Stability against breakup of p p K⁻ μ⁻ μ⁻

Five point charges move in continuous three-dimensional space, with H = Σ pᵢ²/2mᵢ + Σᵢ<ⱼ qᵢqⱼ/rᵢⱼ and ħ = 1. Particles 1 to 5 are p, p, K⁻, μ⁻, μ⁻, with charges +1, +1, −1, −1, −1 and masses 8.88, 8.88, 4.672, 1, 1 in muon masses, so that energies are in muonic hartree. Only Coulomb forces act, and nothing decays. E is the bottom of the spectrum, at zero total momentum, with identical particles symmetric in space. Labels such as 13 name groups of particles. Is there a bound state, and by how much?

All bounds are rounded outwards (lower ones down, upper ones up). Percentages come from the printed numbers and, except the first trial function's, are rounded down.

By the HVZ theorem the continuum starts at the lowest breakup into two fragments. A trial energy proves binding only against lower bounds on those. A fragment with no attraction counts as 0, and a pair with attraction −g/r and ν = 1/mᵢ + 1/mⱼ has −g²/(2ν). Triples are bounded below by a verified local energy (Barta) or by their pairs, and quadruples by a splitting into triples or by H₂'s clamped-nuclei curve. Upper bounds come from Gaussians or from their own breakups. Rounded outwards:
13 (p K⁻), 23: g = 1, ν = 1/8.88 + 1/4.672, energy [−1.53068, −1.53067]
14 (p μ⁻), 15, 24, 25: g = 1, ν = 1/8.88 + 1, energy [−0.44940, −0.44939]
123 (p p K⁻): [−1.62970, −1.61800], at least 5.7% below its pair 13
124 (p p μ⁻), 125: [−0.49590, −0.49438], at least 10% below its pair 14
134 (p K⁻ μ⁻), 135, 234, 235: [−1.53344, −1.53067], not shown to be below its pair 13
145 (p μ⁻ μ⁻), 245: [−0.47442, −0.47186], at least 4.9% below its pair 14
1234 (p p K⁻ μ⁻), 1235: [−2.33493, −2.07402]
1245 (p p μ⁻ μ⁻): [−1.02453, −0.96546]
1345 (p K⁻ μ⁻ μ⁻), 2345: [−1.53389, −1.53067]

The breakups, up to symmetry, are:
fragments | their charges | energy
1234 + 5 | 0, −1 | [−2.33493, −2.07402]
145 + 23 | −1, 0 | [−2.00510, −2.00253]
134 + 25 | −1, 0 | [−1.98284, −1.98006]
123 + 45 | +1, −2 | [−1.62970, −1.61800]
1345 + 2 | −2, +1 | [−1.53389, −1.53067]
1245 + 3 | 0, −1 | [−1.02453, −0.96546]
124 + 35 | +1, −2 | [−0.49590, −0.49438]
345 + 12 | −3, +2 | 0
The lowest is 1234 + 5.

A first trial function is exp(−Σ aᵢⱼrᵢⱼ²), with a₁₃ = a₂₃ = 1.1, a₁₄ = a₁₅ = a₂₄ = a₂₅ = 0.046 and the rest zero. Its kinetic energy is (3/2)Σaν ≈ (3/2)(2 × 1.1 × 0.3267 + 4 × 0.046 × 1.113) ≈ 1.385. Each ⟨1/r⟩ is √(8/(πΩ)), where Ω is the pair's resistance in a network of conductances aᵢⱼ: Ω₁₂ = 1.678, Ω₁₃ = Ω₂₃ = 0.8740, Ω₁₄ = Ω₁₅ = Ω₂₄ = Ω₂₅ = 11.29, Ω₃₄ = Ω₃₅ = 11.32, Ω₄₅ = 21.74. The potential energy is 1.232 − 2 × 1.707 − 4 × 0.4749 + 2 × 0.4743 + 0.3422 ≈ −2.791. The total, about −1.406, is 40% short of −2.33493.

Sums of such Gaussians, symmetrized and with every aᵢⱼ locally optimized as a random search adds terms, under a growing cap on their widths, give in ball arithmetic the upper bounds U. Margins are relative, and rounded down.
Gaussians | U | margin below −2.33493 | below −2.07402 (no proof) | seconds
1 | −1.742 | −25.4% | −16.1% | 0.04
4 | −2.003 | −14.3% | −3.43% | 0.1
12 | −2.074 | −11.2% | −9.65×10⁻⁴% | 0.7
35 | −2.09538 | −10.3% | 1.02% | 2.1
100 | −2.10014 | −10.1% | 1.25% | 6.3
300 | −2.10098 | −10.1% | 1.29% | 35

The best U is 0.027 below the fragments' own upper bound, but two upper bounds prove nothing. Binding stays unproved until 1234 + 5 can be shown to lie above −2.10098. A separate splitting of H into triples gives E ≥ −2.9588, so the binding energy is at most 0.885.

In the last trial state (⟨1/r⟩ is rounded so as to raise the energy, and ⟨r⟩ is uncertified):
pairs | qᵢqⱼ | ⟨1/r⟩ | ⟨r⟩ | ⟨r⟩ of the pair alone
12 | +1 | 1.0590 | 1.20 | –
13, 23 | −1 | 2.1425 | 0.820 | 0.490
14, 15, 24, 25 | −1 | 0.57164 | 3.02 | 1.67
34, 35 | +1 | 0.51155 | 3.10 | –
45 | +1 | 0.28756 | 4.72 | –